An off-centre donor in a flat parabolic dot and a perpendicular magnetic field

The confinement has ω_x = 0.5 and ω_y = 0.5, and B = 2 lies along z. In effective atomic units and without spin, H = ½(p + A)² + 0.125(x − 2)² + 0.125y² − 1/r, with A = (−y, x). Enclose E, the lowest level, in the 2D continuum.

Bounds, including intermediate ones, are rounded outwards (lower ones down, upper ones up). Gaps and percentages come from the printed numbers.

Expanded, H = H₀ − 1/r with H₀ = ½p² + 0.625r² − ½x + L_z + 0.5. Its normal modes have Ω⁴ − 4.5Ω² + 0.0625 = 0, or Ω = 0.1180 and 2.118. So its spectrum starts at E₀ ≈ 1.118.

By the diamagnetic inequality, 0.49(p + A)² − 1/r ≥ −2/0.98. The rest of H is at least 0.073, so E ≥ −1.968. Giving 0.08p² to the attraction puts its level n = 1/2 at −2/0.16. Then H₀ − 0.08p² has Ω⁴ − 4.1Ω² + 0.0025 = 0, or Ω = 0.02470 and 2.025; and a classical minimum of −1.6, so it's at least −0.576. Together, E ≥ −13.076. From above, the trial function e^(−λr) with n, m = 1/2, 0 has ⟨H⟩ = 0.5λ² − 2λ + 0.5 + 0.9375/λ², and λ = 2.2 gives E ≤ −1.286.

To prove E ≥ ε, show that H − ε has no negative eigenvalue. For a share t of the kinetic energy, write H − ε = [t(p² + λ²)/2 − 1/r] + W. The bracket is diagonal in the Sturmians, which are Coulomb functions with the common exponent λ and ⟨1/r⟩ = 1. Its entries are tλn − 1, with n = radial nodes + |m| + ½, so only the first few are negative. If W ≥ 0, then W ≥ WP(PWP)⁻¹PW for any projector P (Aronszajn), and with P on a few Sturmians that leaves a finite matrix. For one function φ, with w = ⟨s, Wφ⟩ on each Sturmian s, the determinant changes sign, so that one negative eigenvalue is lifted, if ⟨φ, Wφ⟩ + Σw²/(tλn − 1) < 0. Sturmians left out of a table have w = 0.

Take t = 0.15, λ = 7 and ε = −4.1. Then H₀ − 0.075p² has Ω⁴ − 4.125Ω² + 1/256 = 0, or Ω = 0.0307764 and 2.03078; and a classical minimum of −1.2, so it's at least −0.16923. That is at least ε + tλ²/2 = −0.425, so W ≥ 0. For the single Sturmian φ with n, m = 1/2, 0, which L_z annihilates,
  Wφ = [2.975/r − 19.9 + 0.625r² − ½x]φ.
The table has each operator's element between s and φ at λ = 1. By scaling, w is their sum with the weights −19.9/7 ≈ −2.84286, 0.625/7³ ≈ 0.00182216 and −0.5/7² ≈ −0.0102041, plus 2.975 for s = φ.
s (n, m) | overlap | r² | x | w | tλn − 1 | w²/(tλn − 1)
1/2, 0 | 1/2 | 3/4 | 0 | 1.5549 | −0.475 | −5.0899
3/2, 0 | −1/2 | −9/4 | 0 | 1.4173 | 0.575 | 3.4935
3/2, 1 | 0 | 0 | 3√2/8 | −0.0054115 | 0.575 | 5.09e-5
3/2, −1 | 0 | 0 | 3√2/8 | −0.0054115 | 0.575 | 5.09e-5
5/2, 0 | 0 | 9/4 | 0 | 0.0040999 | 1.625 | 1.03e-5
5/2, 1 | 0 | 0 | −√6/8 | 0.0031244 | 1.625 | 6.01e-6
5/2, −1 | 0 | 0 | −√6/8 | 0.0031244 | 1.625 | 6.01e-6
7/2, 0 | 0 | −3/4 | 0 | −0.0013666 | 2.675 | 6.98e-7
The last column and ⟨φ, Wφ⟩ = 1.5549 add up to −0.041 < 0. That lifts the bracket's only negative entry, so E ≥ −4.1.

A mixture φ = Σ c·s does better, at t = 0.14, λ = 5 and ε = −2.2. Then H₀ − 0.07p² has Ω⁴ − 4.15Ω² + 0.005625 = 0, or Ω = 0.0368221 and 2.03682; and a classical minimum of −14/15, so it's at least 0.10348. That covers ε + tλ²/2 = −0.45. With ⟨X⟩ for ⟨s, Xφ⟩ at λ = 5,
  w = ⟨s, Wφ⟩ = 4.3·n·c − 9.8⟨1⟩ + 0.625⟨r²⟩ − 0.5⟨x⟩, as L_z annihilates φ.
s (n, m) | c | ⟨1⟩ | ⟨r²⟩ | ⟨x⟩ | w | tλn − 1 | w²/(tλn − 1)
1/2, 0 | 4 | 0.5000 | 0.04200 | 0 | 3.726 | −0.65 | −21.36
3/2, 0 | −1 | −0.7000 | −0.1500 | 0 | 0.3163 | 0.05 | 2.001
3/2, 1 | 0 | 0 | 0 | 0.1485 | −0.07425 | 0.05 | 0.11
3/2, −1 | 0 | 0 | 0 | 0.1485 | −0.07425 | 0.05 | 0.11
5/2, 0 | 0 | 0.2000 | 0.1980 | 0 | −1.836 | 0.75 | 4.495
5/2, 1 | 0 | 0 | 0 | −0.13472 | 0.06736 | 0.75 | 0.0060
5/2, −1 | 0 | 0 | 0 | −0.13472 | 0.06736 | 0.75 | 0.0060
7/2, 0 | 0 | 0 | −0.1140 | 0 | −0.07125 | 1.45 | 0.0035
7/2, 1 | 0 | 0 | 0 | 0.03464 | −0.01732 | 1.45 | 2.1e-4
7/2, −1 | 0 | 0 | 0 | 0.03464 | −0.01732 | 1.45 | 2.1e-4
9/2, 0 | 0 | 0 | 0.02400 | 0 | 0.01500 | 2.15 | 1.0e-4
Here Σ cw = 14.59 and the last column sums to −14.63. Their total is negative, so E ≥ −2.2.

Now P takes all Sturmians with n ≤ N. The upper bound is Rayleigh–Ritz's in the same shells, with its own λ, and both are checked in interval arithmetic.
N | functions | λ | t | lower | upper | gap/binding | seconds, given λ
1/2 | 1 | 7 | 0.15 | −4.1 | −1.28 | 1.2 | 0.01
3/2 | 4 | 3 | 0.16 | −1.45 | −1.308 | 0.058 | 0.01
5/2 | 9 | 3 | 0.16 | −1.332 | −1.3112 | 0.0086 | 0.01
9/2 | 25 | 4 | 0.14 | −1.31278 | −1.312438 | 1.4e-4 | 0.02
13/2 | 49 | 4 | 0.14 | −1.3124707 | −1.31246552 | 2.1e-6 | 0.02
19/2 | 100 | 4 | 0.14 | −1.312466194 | −1.312466164 | 1.2e-8 | 0.03
With E₀ ≈ 1.1180339887, the binding energy obeys 2.430500152 ≤ E₀ − E ≤ 2.430500183, and relative gaps use its lower end. The earlier lower bounds fall short of the best upper one by 27% (diamagnetic inequality), 484% (shared kinetic energy), 115% (one-function projection) and 37% (mixture). For a host like ZnSe (mass 0.16, permittivity 9) the energy unit is 53.8 meV, so this level lies about 131 meV below E₀ at 149 T.

Perturbation theory from −2 adds 47/64 at first order, and −0.06065 (|m| = 0) and −21/1024 (|m| = 1) at second order. Its total, −1.3468, is below the best lower bound by 1.4% of the binding energy.

Keeping only the lowest angular momenta, at N = 9/2 and the same λ, with t searched afresh:
max abs(m) | its weight in ψ at N = 19/2 (uncertified) | lower | upper
0 | 0.9948 | −2.5 | −1.29
1 | 0.0051 | −1.31314 | −1.31231
2 | 5.1e-5 | −1.31279 | −1.312435
3 | 9.7e-7 | −1.31278 | −1.312438

The best Ritz function's moments (uncertified), with the first trial's in brackets, are ⟨1/r⟩ ≈ 4.28 (4.40), ⟨x²⟩ ≈ 0.150 (0.155), ⟨y²⟩ ≈ 0.144 (0.155), ⟨x⟩ ≈ 0.0508 (0) and ⟨L_z⟩ ≈ −0.00312 (0).

Varying the offset, which leaves E₀ the same:
offset | binding at least | at most
0.2 | 2.9131 | 2.9134
1.2 | 2.7424 | 2.7427
2 | 2.4305 | 2.4306
2.6 | 2.0943 | 2.0944

The lowest level of H + gx is concave in g, and its slope is the mean ⟨x⟩. So the chords between lower bounds at ±g and E ≤ −1.312466164 enclose that mean.
g | lower at g | lower at −g | mean ≥ | ≤
0.1 | −1.307918933 | −1.318097116 | 0.045 | 0.057
0.01 | −1.311963410 | −1.312979802 | 0.0502 | 0.0514
0.002 | −1.312364773 | −1.312568048 | 0.05069 | 0.05095